Slicing a valley into transverse oscillators

(a) A particle in two dimensions has H = −∇² + V with V = x⁴/2 + 64(y − x²/2)² (ħ²/2m = 1). E₀ is its lowest energy. Bound E₀ from below by solving for y at fixed x, and from above by a trial state.
(b) As in (a), with V = 4x⁴ + 64(y − x²/2)².

Bounds are rounded outwards (lower ones down, upper ones up). Gaps and percentages come from the rounded numbers as printed.

(a) At fixed x the y oscillator has energy at least 8. So E₀ is at least the lowest level of a particle on the line, for which now V = x⁴/2 + 8. Its ground state is even, so work on x > 0. For real W(x), integrating ‖ψ′ + Wψ‖² by parts gives H = A†A + U, with A = d/dx + W and U = V + W′ − W² (W(0) = 0 leaves no boundary term). As A†A ≥ 0, E₀ ≥ inf U, and a number lies under U if the difference can be written with no negative term.

With W = ax, U = x⁴/2 − a²x² + a + 8, and inf U is largest near a = 0.793. For W = x,
  W′ = 1 and W² = x²
  U = x⁴/2 − x² + 9
  U − 17/2 = x⁴/2 − x² + 1/2 = (1/2)(x² − 1)² ≥ 0
so E₀ ≥ 17/2 = 8.5.

With W = bx² + ax, U = (1/2 − b²)x⁴ − 2abx³ − a²x² + 2bx + a + 8, and inf U is largest near a = 0.750 and b = 0.250. For W = x²/4 + 3x/4,
  W′ = x/2 + 3/4 and W² = x⁴/16 + 3x³/8 + 9x²/16
  U = 7x⁴/16 − 3x³/8 − 9x²/16 + x/2 + 35/4
  U − 35/4 = 7x⁴/16 − 3x³/8 − 9x²/16 + x/2 = x(x − 1)²(7x/16 + 1/2) ≥ 0
so E₀ ≥ 35/4 = 8.75.

Upper bound, in the plane. Under ψ², let x and y − κx²/2 be independent Gaussians with variances α and β, and means 0. The Gaussian has ⟨H⟩ = 1/(4α) + 1/(4β) + ακ²/(4β) + 3α²/2 + 64β + 48α²(1 − κ)², and α = 1/4, β = 1/15 and κ = 5/6 give E₀ ≤ 1 + 15/4 + 125/192 + 3/32 + 64/15 + 1/12 = 9451/960 < 9.85.

So 8.75 ≤ E₀ ≤ 9.85, a gap of 11% of the zero-point energy. Numerically (uncertified) E₀ ≈ 9.714. On the same scale the lower bounds 8.50 and 8.75 miss it by 12% and 9.9%, and the upper by 1.4%. The problem on the line has its level near 8.842, so slicing causes 90% of the best lower bound's miss.

(b) At fixed x the y oscillator has energy at least 8. So E₀ is at least the lowest level of a particle on the line, for which now V = 4x⁴ + 8.

With W = ax, U = 4x⁴ − a²x² + a + 8, and inf U is largest near a = 1.59. For W = 3x/2,
  W′ = 3/2 and W² = 9x²/4
  U = 4x⁴ − 9x²/4 + 19/2
  U − 55/6 = 4x⁴ − 9x²/4 + 1/3 = 4(x² − 9/32)² + 13/768 ≥ 0
so E₀ ≥ 55/6 > 9.16.

With W = bx² + ax, U = (4 − b²)x⁴ − 2abx³ − a²x² + 2bx + a + 8, and inf U is largest near a = 1.50 and b = 0.707. For W = x²/2 + 3x/2,
  W′ = x + 3/2 and W² = x⁴/4 + 3x³/2 + 9x²/4
  U = 15x⁴/4 − 3x³/2 − 9x²/4 + x + 19/2
  U − 75/8 = 15x⁴/4 − 3x³/2 − 9x²/4 + x + 1/8 = x(x − 2/3)²(15x/4 + 7/2) + (3/4)(x − 10/27)² + 43/1944 ≥ 0
so E₀ ≥ 75/8 > 9.37.

Upper bound, in the plane. The Gaussian has ⟨H⟩ = 1/(4α) + 1/(4β) + ακ²/(4β) + 12α² + 64β + 48α²(1 − κ)², and α = 1/6, β = 1/15 and κ = 2/3 give E₀ ≤ 3/2 + 15/4 + 5/18 + 1/3 + 64/15 + 4/27 = 5549/540 < 10.28.

So 9.37 ≤ E₀ ≤ 10.28, a gap of 9.0% of the zero-point energy. Numerically (uncertified) E₀ ≈ 10.156. On the same scale the lower bounds 9.16 and 9.37 miss it by 9.8% and 7.7%, and the upper by 1.2%. The problem on the line has its level near 9.683, so slicing causes 60% of the best lower bound's miss.